The spin of five strongly repelling electrons on a seven-site cluster with 11 bonds

The seven sites have one orbital each, and the 11 bonds are 1–2–…–7, 1–5, 1–6, 2–6, 3–6 and 4–6. The Hamiltonian is H = −t Σ hᵢⱼ + U Σ nᵢ↑nᵢ↓, where hᵢⱼ = Σσ (c†ᵢσ cⱼσ + h.c.) hops along a bond. Here t = −1, so energies are in units of |t|.

This finite Hubbard model holds five electrons, and E(S) is its lowest energy with total spin S. Which spin does the ground state have at large U, and from which U on can that be proved?

Each U that suffices for the proof is rounded up, as are bounds marked ≤. Ratios come from the printed numbers.

The one-electron levels are −1.84340, −1.61803 (twice), 0.30677, 0.61803 (twice) and 3.53663. The fully polarized state fills the lowest five, for an energy of −4.1547 at any U. Let T be the hopping, P project on states with no doubly occupied site, and Q = 1 − P. At U = ∞ only PTP is left.

S | multiplets in P | in Q | lowest of T | lowest of PTP
1/2 | 105 | 385 | −8.5409 | −4.55455
3/2 | 84 | 140 | −6.6161 | −4.52571
5/2 | 21 | 0 | −4.1547 | −4.15466

The doublet wins at U = ∞, and since that state feels no repulsion, its energy E* ≈ −4.55455 is an upper bound at every U. For another spin, let γ be the height of PTP above E*, and κ the depth of T below E*, so that Q(H − E*)Q ≥ U − κ. With B = QTP, the Schur complement shows that this spin lies above E* once U > κ + ‖B(PTP − E*)⁻¹B†‖, and more crudely once U > κ + ‖B‖²/γ. For S = 3/2 the crude value is about 2.0616 + 17.55/0.02884. Keeping all of QHQ gives the exact U at which the spin passes E*. Each value is rounded up and verified (0.05 s in all), and covers every larger U. S = 5/2 has no states in Q, and stays above E*.

S | κ | γ | ‖B‖² | U that suffices: crude | with the resolvent | with all of QHQ
3/2 | 2.0616 | 0.02884 | 17.55 | 611 | 159 | 155

So the ground state is a doublet for every U ≥ 155. The crude test asks for 3.9 times that, and the resolvent for 1.03 times. The doublet's own energy is lower at finite U, and an upper bound found at one U holds for all smaller U. Using it in place of E* extends the proof a step at a time.

from U | E(1/2) ≤ | first other spin to reach it | proved down to U
155 | −4.6064 | 3/2 | 54.8
54.8 | −4.7016 | 3/2 | 24.6
24.6 | −4.8814 | 3/2 | 11.6
11.6 | −5.2339 | 3/2 | 4.95
4.95 | −5.9877 | 3/2 | 1.02
1.02 | −7.6860 | none | 0

Together these prove S = 1/2 for all U ≥ 0. Uncertified values of E(S) − E*, for the spins that depend on U, are:

U | S = 1/2 | S = 3/2
5 | −1.422 | −0.674
10 | −0.781 | −0.374
20 | −0.401 | −0.185
50 | −0.161 | −0.059
100 | −0.081 | −0.016
200 | −0.040 | 0.006
500 | −0.016 | 0.020

Other electron numbers N < 7 go the same way. Near ties at U = ∞ are left undecided.

N | E* | other S | κ | γ | ‖B‖² | U with the resolvent | with all of QHQ
2 | −3.4614 (S = 1) | 0 | 0.2254 | 0.2699 | 15.76 | 4.27 | 0.59
3 | −5.0795 (S = 3/2) | 1/2 | 0.2253 | 0.4722 | 16.68 | 4.08 | 0.53
4 | −4.8771 (S = 1) | 0 | 2.0458 | 0.3208 | 21.21 | 19.3 | 15
4 | the same | 2 | −0.1044 | 0.1044 | 0.00 | 0 | 0
6 | −3.537 (S = 2 or 3, within 0.01) | – | – | – | – | – | –